Squares of differential operators for a quartic dispersion

(a) On the line, with p = −i d/dx, let H = p⁴ + 2px²p − p² + (1/2)x⁴ + 4x². Enclose E₀, the infimum of ⟨H⟩.
(b) As in (a), with H = p⁴ + 2px²p − p² + 2x⁴ + 4x².
(c) As in (a), with H = p⁴ + 2px²p − p² + 3x⁴ + 4x².

Bounds are rounded outwards (lower ones down, upper ones up). Gaps and percentages come from the rounded numbers as printed.

(a) H is real, so take ψ real. Products are reduced by parts: ∫fψψ′ = −½∫f′ψ², ∫fψ′ψ″ = −½∫f′ψ′² and ∫fψψ″ = ∫(½f″ψ² − fψ′²).

The squares
  ‖ψ″ − (11/16)x²ψ + (19/16)ψ‖² = ⟨p⁴ + (11/8)px²p − (19/8)p² + (121/256)x⁴ − (209/128)x² + 9/256⟩
  (7/256)‖x²ψ + (1/7)ψ‖² = ⟨(7/256)x⁴ + (1/128)x² + 1/1792⟩
  (5/8)‖xψ′‖² = ⟨(5/8)px²p⟩
  (11/8)‖ψ′ + 2xψ‖² = ⟨(11/8)p² + (11/2)x² − 11/4⟩
  (1/8)‖xψ‖² = ⟨(1/8)x²⟩
add up to ⟨H − 19/7⟩, so E₀ ≥ 19/7 > 2.7142.

Mixing xψ′ into the squares does better:
  ‖ψ″ + (7/10)x²ψ + (11/6)xψ′ + (4/3)ψ‖² = ⟨p⁴ + (353/180)px²p − (9/2)p² + (49/100)x⁴ − (119/60)x² + 11/15⟩
  (1/100)‖x²ψ + (5/3)xψ′‖² = ⟨(1/36)px²p + (1/100)x⁴ − (1/20)x²⟩
  (1/90)‖xψ′ − ψ‖² = ⟨(1/90)px²p + 1/45⟩
  (7/2)‖ψ′ + (137/105)xψ‖² = ⟨(7/2)p² + (18769/3150)x² − 137/30⟩
  (118/1575)‖xψ‖² = ⟨(118/1575)x²⟩
These add up to ⟨H − 343/90⟩, so E₀ ≥ 343/90 > 3.8111.

The state e^(−2x²/3) has ⟨p⁴⟩ = 4/3, ⟨px²p⟩ = 3/4, ⟨p²⟩ = 2/3, ⟨x⁴⟩ = 27/64 and ⟨x²⟩ = 3/8, so E₀ ≤ 4/3 + 3/2 − 2/3 + 27/128 + 3/2 = 1489/384 < 3.8777.

So 3.8111 ≤ E₀ ≤ 3.8777, a gap of 2.1% of the height above the least value of H's Weyl symbol (3.13). Numerically (uncertified) E₀ ≈ 3.87715. On the same scale the lower bounds 2.7142 and 3.8111 miss it by 37% and 2.1%, and the upper by 0.018%.

(b) The squares
  ‖ψ″ − x²ψ + (4/3)ψ‖² = ⟨p⁴ + 2px²p − (8/3)p² + x⁴ − (8/3)x² − 2/9⟩
  ‖x²ψ‖² = ⟨x⁴⟩
  (5/3)‖ψ′ + 2xψ‖² = ⟨(5/3)p² + (20/3)x² − 10/3⟩
add up to ⟨H − 32/9⟩, so E₀ ≥ 32/9 > 3.555.

Mixing xψ′ into the squares does better:
  ‖ψ″ + (141/100)x²ψ + (219/100)xψ′ + (141/100)ψ‖² = ⟨p⁴ + (19761/10000)px²p − (501/100)p² + (19881/10000)x⁴ − (423/80)x² + 8601/5000⟩
  (119/10000)‖x²ψ + (121/119)xψ′ − (81/119)ψ‖² = ⟨(14641/1190000)px²p + (119/10000)x⁴ − (21/400)x² + 8181/595000⟩
  (69/5950)‖xψ′ − (5/6)ψ‖² = ⟨(69/5950)px²p + 253/14280⟩
  (401/100)‖ψ′ + (611/401)xψ‖² = ⟨(401/100)p² + (373321/40100)x² − 611/100⟩
  (1213/40100)‖xψ‖² = ⟨(1213/40100)x²⟩
These add up to ⟨H − 523/120⟩, so E₀ ≥ 523/120 > 4.358.

The state e^(−3x²/4) has ⟨p⁴⟩ = 27/16, ⟨px²p⟩ = 3/4, ⟨p²⟩ = 3/4, ⟨x⁴⟩ = 1/3 and ⟨x²⟩ = 1/3, so E₀ ≤ 27/16 + 3/2 − 3/4 + 2/3 + 4/3 = 71/16 < 4.438.

So 4.358 ≤ E₀ ≤ 4.438, a gap of 2.2% of the height above the least value of H's Weyl symbol (3.67). Numerically (uncertified) E₀ ≈ 4.4199. On the same scale the lower bounds 3.555 and 4.358 miss it by 24% and 1.7%, and the upper by 0.49%.

(c) The squares
  ‖ψ″ − x²ψ + (5/4)ψ‖² = ⟨p⁴ + 2px²p − (5/2)p² + x⁴ − (5/2)x² − 7/16⟩
  2‖x²ψ − (1/4)ψ‖² = ⟨2x⁴ − x² + 1/8⟩
  (3/2)‖ψ′ + (13/6)xψ‖² = ⟨(3/2)p² + (169/24)x² − 13/4⟩
  (11/24)‖xψ‖² = ⟨(11/24)x²⟩
add up to ⟨H − 57/16⟩, so E₀ ≥ 57/16 > 3.562.

Mixing xψ′ into the squares does better:
  ‖ψ″ + (17/10)x²ψ + (23/10)xψ′ + (3/2)ψ‖² = ⟨p⁴ + (189/100)px²p − (53/10)p² + (289/100)x⁴ − (663/100)x² + 11/5⟩
  (11/100)‖x²ψ + (9/11)xψ′ − (5/11)ψ‖² = ⟨(81/1100)px²p + (11/100)x⁴ − (37/100)x² + 7/110⟩
  (2/55)‖xψ′ − (1/4)ψ‖² = ⟨(2/55)px²p + 1/88⟩
  (43/10)‖ψ′ + (68/43)xψ‖² = ⟨(43/10)p² + (2312/215)x² − 34/5⟩
  (53/215)‖xψ‖² = ⟨(53/215)x²⟩
These add up to ⟨H − 181/40⟩, so E₀ ≥ 181/40 = 4.525.

The state e^(−3x²/4) has ⟨p⁴⟩ = 27/16, ⟨px²p⟩ = 3/4, ⟨p²⟩ = 3/4, ⟨x⁴⟩ = 1/3 and ⟨x²⟩ = 1/3, so E₀ ≤ 27/16 + 3/2 − 3/4 + 1 + 4/3 = 229/48 < 4.771.

So 4.525 ≤ E₀ ≤ 4.771, a gap of 6.2% of the height above the least value of H's Weyl symbol (3.96). Numerically (uncertified) E₀ ≈ 4.7146. On the same scale the lower bounds 3.562 and 4.525 miss it by 29% and 4.8%, and the upper by 1.4%.